Two qubits with YY coupling, and one mode with longitudinal coupling

With Pauli matrices X, Y, Z and an untruncated oscillator a, in units of a's quantum,
H = 0.25(Z₁ + Z₂) + Y₁Y₂ + a†a + 0.4(Z₁ − Z₂)(a + a†).
Bound the ground energy E from below, by sums of squares and by constraints on the ground state's moments.

Bounds are rounded outwards (lower ones down, upper ones up). Gaps and percentages come from the printed numbers, unless stated otherwise.

H is real and commutes with Z₁Z₂ and the relabelling (2 → 1, 1 → 2, a → −a). A Ritz state with up to 8 quanta gives E ≤ −1.25081768, which is S ≈ 0.133 below the uncoupled level at −1.118. Dropping the square A†A with A = 0.4(Z₁ − Z₂) + a leaves −0.32 + 0.25(Z₁ + Z₂) + Y₁Y₂ + 0.32Z₁Z₂, so E ≥ −1.6400, a gap of 2.9 S.

Any other squares A†A may be dropped too, if what remains acts on the qubits alone. Letting A combine a, a† and qubit operators of the same symmetry gives −1.2859, closing 91% of that gap. Further terms in A, the best pair first, with the runners-up in brackets:
Y₁Y₂a and Y₁Y₂a†: −1.2556, 99% closed (in their place, the pair with X₁X₂a would reach about −1.2556 and that with (Z₁a + Z₂a) −1.2859).

Rounded, such a certificate is H = R + Σ Qᵢⱼvᵢ†vⱼ, with Q positive semidefinite and given by its lower triangle:
v = (Z₁ − Z₂, i(X₁Y₂ − Y₁X₂), a, a†, Y₁Y₂a, Y₁Y₂a†),
Q = [0.149; −0.134, 0.149; 0.142, −0.058, 0.464; 0.058, −0.058, 0, 0.036; −0.058, 0.142, 0.036, 0, 0.464; −0.058, 0.058, 0, −0.036, 0, 0.036].
Expanding reproduces H's terms with oscillators, here up to adjoints and relabelling:
Z₁a: 0.142 + 0.058 + 0.142 + 0.058 = 0.4
a†a: 0.464 + 0.036 + 0.464 + 0.036 = 1
iX₁Y₂a: 0.058 − 0.058 + 0.058 − 0.058 = 0
Y₁Y₂a†a: 2·0.036 − 2·0.036 = 0
What remains is R = −0.668 + 0.25(Z₁ + Z₂) − 0.536(X₁X₂ − Y₁Y₂) + 0.596Z₁Z₂, whose lowest eigenvalue gives E ≥ −1.264. This short version closes 97% of the first gap.

Allowing every A that is linear in the oscillator is the same as minimizing ⟨H⟩ over moments of degree 2 with all ⟨A†A⟩ ≥ 0, and gives −1.2556. An eigenstate also has ⟨[H, O]⟩ = 0, which that optimum violates. For example, with shares from unrounded bounds:
[H, Z₁a] = −0.4 + 0.4Z₁Z₂ − Z₁a + 2iX₁Y₂a has the mean 0.025. Imposed alone, it closes 7.1% of what is left.
[H, iX₁Y₂a] = −0.4(X₁X₂ + Y₁Y₂) + 2Z₁a + 0.5(X₁X₂a − Y₁Y₂a) − iX₁Y₂a − 0.8(X₁X₂a² + X₁X₂a†a + Y₁Y₂a² + Y₁Y₂a†a) has the mean 0.025. Imposed alone, it closes 1.5% of what is left.
A ground state has ⟨O†[H, O]⟩ ≥ 0 as well, since O cannot lower its energy. One case limits the fourth moment:
O = a²: ⟨0.8(Z₁a†²a − Z₂a†²a) + 2a†²a²⟩ ≤ 0.

In the table O runs over the products whose commutator fits the degree, and ⟨Oᵢ†[H, Oⱼ]⟩ is a positive matrix.
constraints | moments | lower bound | gap/S | time
degree 2: squares | 17 | −1.2556 | 0.036 | 10 ms
and [H, O] | 17 | −1.2532 | 0.018 | 10 ms
and O†[H, O] | 17 | −1.2532 | 0.018 | 30 ms
degree 4: squares alone | 38 | −1.2556 | 0.036 | 40 ms
and O†[H, O] for O = a² | 38 | −1.250889 | 5.4e-4 | 20 ms
and [H, O] | 38 | −1.250858 | 3.0e-4 | 30 ms
and O†[H, O] | 38 | −1.25081822* | 4.1e-6 | 60 ms
*Proved, but the solver was too inaccurate to tell whether these constraints give more.
Squares of degree 4 alone gain nothing, as their quartic terms cannot cancel. The solver's residuals are bounded with the ground state's ‖aᵏψ‖ ≤ 0.8ᵏ, which follows from taking those powers for O. Maximizing ⟨H⟩ under the last row's constraints gives E ≤ −1.2508175 with no trial state.

With ⟨H⟩ held below the Ritz bound, the sixth row encloses these moments of the equal mixture of ground states:
moment | first row's optimum (uncertified) | proved
⟨Z₁⟩ | within 1e-4 of 0 | [−0.0002, 0.0001]
⟨Y₁Y₂⟩ | −0.813 | [−0.8216, −0.8214]
⟨Z₁a⟩ | −0.392 | [−0.3707, −0.3704]
⟨a²⟩ | 0.313 | [0.2963, 0.2966]
⟨a†a⟩ | 0.184 | [0.1634, 0.1637]